Exactly solvable pieces for the spin-1/2 Heisenberg model on the hexaboride net, J = (1, 1/4)

Spins 1/2 sit on the infinite hexaboride net (octahedra joined into a cubic array). Its 3D cell has six sites (A1 to A6), and A3(1,0,0) is A3 shifted by (1,0,0) cells. Each cell's 15 bonds form two symmetry classes:
class 1, J₁ = 1: A1–A2, A1–A4, A1–A5, A1–A6, A2–A3, A2–A4, A2–A6, A3–A4, A3–A5, A3–A6, A4–A5, A5–A6 (making octahedra)
class 2, J₂ = 1/4: A1–A3(1,0,0), A2–A5(0,−1,0), A4–A6(0,0,1) (making dimers)
H = Σ J Sᵢ·Sⱼ counts each bond once, with ħ = 1. Bound the ground-state energy per site, e.

Decimal bounds are rounded outwards (lower ones down, upper ones up). Gaps and percentages come from the printed numbers.

Let cₖ be the mean of ⟨S·S⟩ over class k. The classes have 2 and 1/2 bonds per site, so e = 2c₁ + (1/8)c₂. An operator inequality on a small piece, averaged over its symmetry copies, constrains c₁ and c₂ in any state. Minimizing e under such constraints gives a lower bound. A piece's sites are numbered as listed, and a sum of spins shares its letter with its quantum number.

Single bonds allow −3/4 ≤ c₁, c₂ ≤ 1/4, so e ≥ −51/32, with the optimum c = (−3/4, −3/4).

Stars.
(a) On the four-arm star {A1, A2, A4, A5, A6}, K = S₂+S₃+S₄+S₅ and T = S₁+K give S₁·K = (1/2)T(T+1) − (1/2)K(K+1) − 3/8, with minimum −3/2 at (K, T) = (2, 3/2) (next −1 at (1, 1/2), then 0 at (0, 1/2)). Its four bonds of class 1 give 4c₁ ≥ −3/2, which the last optimum's −3 violates.
(b) On the five-arm star {A1, A2, A4, A5, A6, A3(1,0,0)}, K = S₂+…+S₆ and T = S₁+K give S₁·K = (1/2)T(T+1) − (1/2)K(K+1) − 3/8, with minimum −7/4 at (K, T) = (5/2, 2) (next −5/4 at (3/2, 1), then −3/4 at (1/2, 0)). Its bonds 1–2, 1–3, 1–4, 1–5 (class 1) and 1–6 (class 2) give 4c₁ + c₂ ≥ −7/4, which the last optimum's −15/4 violates.
By (a) and (b), e = (3/8)(4c₁) + (1/8)(4c₁ + c₂) ≥ −9/16 − 7/32 = −25/32, now at c = (−3/8, −1/4).

Simplices.
(c) On the triangle {A1, A2, A6}, T = S₁+S₂+S₃ gives S₁·S₂ + S₁·S₃ + S₂·S₃ = (1/2)T(T+1) − 9/8, with minimum −3/4 at T = 1/2 (next 3/4 at 3/2). Its three bonds of class 1 give 3c₁ ≥ −3/4, which the last optimum's −9/8 violates.
By (b) and (c), e = (1/8)(4c₁ + c₂) + (1/2)(3c₁) ≥ −7/32 − 3/8 = −19/32, now at c = (−1/4, −3/4).

Complete multipartite pieces.
(d) On the square pyramid {A1, A2, A5, A4, A6}, K = S₂+S₃, L = S₄+S₅ and T = S₁+K+L give S₁·K + S₁·L + K·L = (1/2)T(T+1) − (1/2)L(L+1) − (1/2)K(K+1) − 3/8, with minimum −2 at (K, L, T) = (1, 1, 1/2) (next −1 at (0, 1, 1/2)), up to swapping like groups of sites. Its eight bonds of class 1 give 8c₁ ≥ −2, which the last optimum's −2 just meets.
They gain nothing, as c = (−1/4, −3/4) still satisfies the one inequality kept for these pieces.

Pieces with weighted inner bonds.
(e) On the 6-site piece {A1, A3(1,0,0), A2, A6, A4, A5}, K = S₃+S₄, L = S₅+S₆, M = S₂+K+L and T = S₁+M give 2S₁·M + S₅·S₆ + S₃·S₄ = T(T+1) − M(M+1) + (1/2)L(L+1) + (1/2)K(K+1) − 9/4, with minimum −3 at (K, L, M, T) = (0, 0, 1/2, 0), (0, 1, 3/2, 1) and (1, 1, 5/2, 2) (next −2 at (0, 1, 1/2, 0) and (1, 1, 3/2, 1)), up to swapping like groups of sites. Its bonds 1–3, 1–4, 1–5, 1–6, 3–4, 5–6 (class 1) and 1–2 (class 2), counted with their weights, give 10c₁ + 2c₂ ≥ −3, which the last optimum's −4 violates.
By (c) and (e), e = (11/24)(3c₁) + (1/16)(10c₁ + 2c₂) ≥ −11/32 − 3/16 = −17/32, now at c = (−1/4, −1/4).

Trial states give upper bounds.
Point the spins in a plane, with A1 at 0°, A2 at 120°, A3 at 0°, A4 at 240°, A5 at 120°, A6 at 240°, and turn them by 180°, 180° and 180° per cell along the three axes. Then c₁ = (1/4)cos 120° and c₂ = (1/4)cos 180°, so e ≤ −9/32 = −0.28125.
Or isolate the octahedron {A1, A3, A2, A5, A4, A6}, repeated in every cell. Rotation-averaged ground states make all other bonds vanish. On {A1, A3, A2, A5, A4, A6}, K = S₁+S₂, L = S₃+S₄, M = S₅+S₆ and T = K+L+M give K·L + K·M + L·M = (1/2)T(T+1) − (1/2)M(M+1) − (1/2)L(L+1) − (1/2)K(K+1), with minimum −3 at (K, L, M, T) = (1, 1, 1, 0). So e ≤ (−3)/6 = −1/2 = −0.5.

Each row keeps the pieces above it, except in the last column. Gaps run from the exact fractions above to the −1/2 of the product of pieces, relative to its magnitude.
pieces added | inequalities kept for these pieces (the strongest for each left side) | e ≥ | gap | e ≥ from these and single bonds
single bonds | 4 | −1.5938 | 219% | −1.5938
stars | 5 | −0.7813 | 56% | −0.7813
simplices | 1 | −0.5938 | 19% | −0.5938
complete multipartite pieces | 1 | −0.5938 | 19% | −0.5938
pieces with weighted inner bonds | 12 | −0.5313 | 6.3% | −0.5313
The last column also rests on:
  6c₁ ≥ −3/2, from weights 2 (3–4) and 1 (1–3, 1–4, 2–3, 2–4) on the braced square {A4, A6, A1, A2}
  for simplices, e = (1/8)c₂ + (2/3)(3c₁) ≥ −3/32 − 1/2 = −19/32
  for complete multipartite pieces, e = (1/8)c₂ + (1/4)(8c₁) ≥ −3/32 − 1/2 = −19/32
  for pieces with weighted inner bonds, e = (11/48)(6c₁) + (1/16)(10c₁ + 2c₂) ≥ −11/32 − 3/16 = −17/32
Of the inequalities kept in all rows together, 13 aren't printed above, as no bound in the table needs them.

So −0.5313 ≤ e ≤ −0.5000. The product of pieces, with c = (−1/4, 0), leaves slack 0 in (c) and 1/2 in (e). Multiplied by 11/24 and 1/16, that is 0% and 100% of the gap of 1/32. With e ≤ −1/2, single bonds and the lettered inequalities force −0.250 ≤ c₁ ≤ −0.227; −0.364 ≤ c₂ ≤ 0.000.

Varying J₂ alone needs no new inequality. The bound is then a broken line:
J₂ | optimal c | e ≥
0 to 4/5 | (−1/4, −1/4) | −1/2 − (1/8)J₂
4/5 to 2 | (−3/20, −3/4) | −3/10 − (3/8)J₂